Adsorbed layer on the centred rectangular lattice, with V₁, V₃ and W

The infinite centred rectangular lattice consists of the integer points (x, y) with x + y even, with metric R² = x² + 2y². Each site has an occupation n = 0 or 1, and H = Σ V nᵢnⱼ + Σ W nᵢnⱼnₖ, counting each pair once, with couplings labelled by symmetry class. The particles model adatoms on the long-bridge sites of a bcc(110) face, ignoring any lower symmetry of the substrate. W acts on every image of the triangle (0,0), (2,0), (1,1) (2 per site).

class | R² | example | pairs per site
1 | 3 | (0,0) to (1,1) | 2
3 | 8 | (0,0) to (0,2) | 1

Bound the least energy per site E₀ at each coverage θ from 0 to 1, for (V₁, V₃, W) = (5, 1, −1), (5, 5, −1), (12, 4, 1), (10, 4, 3), (12, 2, 1), (12, −3, 1) and (5, −1, −2).

With spatial averages θ = ⟨n⟩, P = ⟨nᵢnⱼ⟩ and T = ⟨nᵢnⱼnₖ⟩, the energy per site is E = 2V₁P₁ + V₃P₃ + 2WT. An inequality that holds in every state of a small cluster can be averaged over all the cluster's symmetry images. That makes it a linear constraint on these moments in any configuration, periodic or not. Below, a, b, c, … are the values on a cluster's sites, in order, and brackets give the classes of their pairs. Coexisting domains of two structures attain the chord between their points (θ, E). Kanamori's method proves a chord to be E₀ by writing E minus the chord as a sum of nonnegative terms.

For (5, 1, −1), E = 10P₁ + P₃ − 2T. A search of periodic cells suggests these structures, with moments (θ, P₁, P₃, T):
I: the empty lattice; (0, 0, 0, 0); E = 0
II: particles only where y ≡ 0 mod 3 (3-site cell); (1/3, 0, 0, 0); E = 0
III: particles only where x ≡ 0 mod 2 (2-site cell); (1/2, 0, 1/2, 0); E = 1/2
IV: vacancies only where y ≡ 0 mod 3 (3-site cell); (2/3, 1/3, 1/3, 1/3); E = 3
V: the full lattice; (1, 1, 1, 1); E = 9

On the triangle a (0,0), b (2,0), c (1,1) [ac, bc in class 1; abc in T], ⟨ac(1−b) + bc(1−a)⟩ = 2P₁ − 2T, so L₁ = P₁ − T ≥ 0.
Chord I–II is exact, as E = 2L₁ + 8P₁ + P₃ ≥ 0.
On the triangle a (0,0), b (1,1), c (0,2) [ab, bc in class 1; ac in 3], the integer N = a+b+c has ⟨N⟩ = 3θ and ⟨N²⟩ = 3θ + 4P₁ + 2P₃, so (N−1)(N−2) ≥ 0 gives L₂ = 1 − 3θ + 2P₁ + P₃ ≥ 0.
Chord II–III is exact, as E − (3θ − 1) = 2L₁ + L₂ + 6P₁ ≥ 0.
On (0,0), (1,1) [in class 1], L₃ = ⟨(1−a)(1−b)⟩ = 1 − 2θ + P₁ ≥ 0.
Chord III–IV is exact, as E − (15θ − 7) = 2L₁ + L₂ + 6L₃ ≥ 0.
On (0,0), (0,2) [in class 3], L₄ = ⟨(1−a)(1−b)⟩ = 1 − 2θ + P₃ ≥ 0.
Chord IV–V is exact, as E − (18θ − 9) = 2L₁ + 8L₃ + L₄ ≥ 0.

So at chemical potential μ the ground state has θ = 1/3 for 0 < μ < 3, θ = 1/2 for 3 < μ < 15 and θ = 2/3 for 15 < μ < 18. A linear program at fixed θ also bounds E₀, starting from the range that the one-site moment leaves each term alone (Fréchet's inequalities). The table gives its bound at the θ of II, III and IV as larger clusters are admitted, and the worst gap there, relative to the 2 by which III beats a random arrangement with the same θ, which has E = 5/2.

θ | 1/3 | 1/2 | 2/3 | gap
each term alone (Fréchet) | −2/3 | −1 | 7/3 | 75%
plus L on ≤ 3 sites | 0 | 1/2 | 3 | 0

For (5, 5, −1), E = 10P₁ + 5P₃ − 2T. The candidates are:
I: θ = 0, E = 0
II: θ = 1/3, E = 0
VI: particles only where y ≡ 0, 1 mod 4 (4-site cell); (1/2, 1/4, 0, 1/4); E = 2
IV: θ = 2/3, E = 13/3
V: θ = 1, E = 13

Chord I–II is exact, as E = 2L₁ + 8P₁ + 5P₃ ≥ 0.
Chord II–VI is exact, as E − (12θ − 4) = 2L₁ + 4L₂ + P₃ ≥ 0.
Chord VI–IV is exact, as E − (14θ − 5) = 2L₁ + 4L₂ + L₄ ≥ 0.
Chord IV–V is exact, as E − (26θ − 13) = 2L₁ + 8L₃ + 5L₄ ≥ 0.
So θ = 1/3 for 0 < μ < 12, θ = 1/2 for 12 < μ < 14 and θ = 2/3 for 14 < μ < 26. At θ = 2/3 the linear program's bound, with Fréchet's inequalities always kept, drops from 13/3 to 11/3 without L₁. No other single L matters there.

For (12, 4, 1), E = 24P₁ + 4P₃ + 2T. The candidates are:
I: θ = 0, E = 0
II: θ = 1/3, E = 0
III: θ = 1/2, E = 2
IV: θ = 2/3, E = 10
VII: vacancies only at (0,0), with periods (2,2), (2,−2) (4-site cell); (3/4, 1/2, 1/2, 1/4); E = 29/2
V: θ = 1, E = 30

Chord I–II is exact, as E = 24P₁ + 4P₃ + 2T ≥ 0.
Chord II–III is exact, as E − (12θ − 4) = 4L₂ + 16P₁ + 2T ≥ 0.
On the rhombus a (1,−1), b (0,0), c (2,0), d (1,1), add these lines, whose means follow the arrows:
  −2(b + c) − 3(a + d) → −10θ
  ab + ac + bd + cd → 4P₁
  2ad → 2P₃
  abc + bcd → 2T
Over 2⁴ states the least sum is −4, so L₅ = 2 − 5θ + 2P₁ + P₃ + T ≥ 0.
Chord III–IV is exact, as E − (48θ − 22) = 2L₂ + 16L₃ + 2L₅ ≥ 0.
Chord IV–VII is exact, as E − (54θ − 26) = 20L₃ + 2L₄ + 2L₅ ≥ 0.
On the sites of L₁, L₆ = ⟨c(1−a)(1−b)⟩ = θ − 2P₁ + T ≥ 0.
Chord VII–V is exact, as E − (62θ − 32) = 28L₃ + 4L₄ + 2L₆ ≥ 0.
So θ = 1/3 for 0 < μ < 12, θ = 1/2 for 12 < μ < 48, θ = 2/3 for 48 < μ < 54 and θ = 3/4 for 54 < μ < 62.

For (10, 4, 3), E = 20P₁ + 4P₃ + 6T. The candidates are:
I: θ = 0, E = 0
II: θ = 1/3, E = 0
III: θ = 1/2, E = 2
VIII: vacancies only where x ≡ 0 mod 3 (3-site cell); (2/3, 1/3, 2/3, 0); E = 28/3
VII: θ = 3/4, E = 27/2
V: θ = 1, E = 30

Chord I–II is exact, as E = 20P₁ + 4P₃ + 6T ≥ 0.
Chord II–III is exact, as E − (12θ − 4) = 4L₂ + 12P₁ + 6T ≥ 0.
Chord III–VIII is exact, as E − (44θ − 20) = 12L₃ + 4L₅ + 2T ≥ 0.
Chord VIII–VII is exact, as E − (50θ − 24) = 16L₃ + 4L₅ + 2L₆ ≥ 0.
Chord VII–V is exact, as E − (66θ − 36) = 32L₃ + 4L₄ + 6L₆ ≥ 0.
So θ = 1/3 for 0 < μ < 12, θ = 1/2 for 12 < μ < 44, θ = 2/3 for 44 < μ < 50 and θ = 3/4 for 50 < μ < 66.

For (12, 2, 1), E = 24P₁ + 2P₃ + 2T. The candidates are:
I: θ = 0, E = 0
II: θ = 1/3, E = 0
III: θ = 1/2, E = 1
VII: θ = 3/4, E = 27/2
V: θ = 1, E = 28

Chord I–II is exact, as E = 24P₁ + 2P₃ + 2T ≥ 0.
Chord II–III is exact, as E − (6θ − 2) = 2L₂ + 20P₁ + 2T ≥ 0.
Chord III–VII is exact, as E − (50θ − 24) = 20L₃ + 2L₅ ≥ 0.
Chord VII–V is exact, as E − (58θ − 30) = 28L₃ + 2L₄ + 2L₆ ≥ 0.
So θ = 1/3 for 0 < μ < 6, θ = 1/2 for 6 < μ < 50 and θ = 3/4 for 50 < μ < 58.

For (12, −3, 1), E = 24P₁ − 3P₃ + 2T. The candidates are:
I: θ = 0, E = 0
III: θ = 1/2, E = −3/2
VIII: θ = 2/3, E = 6
V: θ = 1, E = 23

On the sites of L₄, L₇ = ⟨b(1−a)⟩ = θ − P₃ ≥ 0.
Chord I–III is exact, as E + 3θ = 3L₇ + 24P₁ + 2T ≥ 0.
Chord III–VIII is exact, as E − (45θ − 24) = 24L₃ + 3L₇ + 2T ≥ 0.
Chord VIII–V is exact, as E − (51θ − 28) = 28L₃ + 2L₆ + 3L₇ ≥ 0.
So θ = 1/2 for −3 < μ < 45 and θ = 2/3 for 45 < μ < 51.

For (5, −1, −2), E = 10P₁ − P₃ − 4T. The candidates are:
I: θ = 0, E = 0
III: θ = 1/2, E = −1/2
V: θ = 1, E = 5

Chord I–III is exact, as E + θ = 4L₁ + L₇ + 6P₁ ≥ 0.
Chord III–V is exact, as E − (11θ − 6) = 4L₁ + 6L₃ + L₇ ≥ 0.
So θ = 1/2 for −1 < μ < 11. At θ = 1/2 the linear program's bound drops from −1/2 to −5/2 without L₁. No other single L matters there.

The searches whose results were kept took 0.5 s.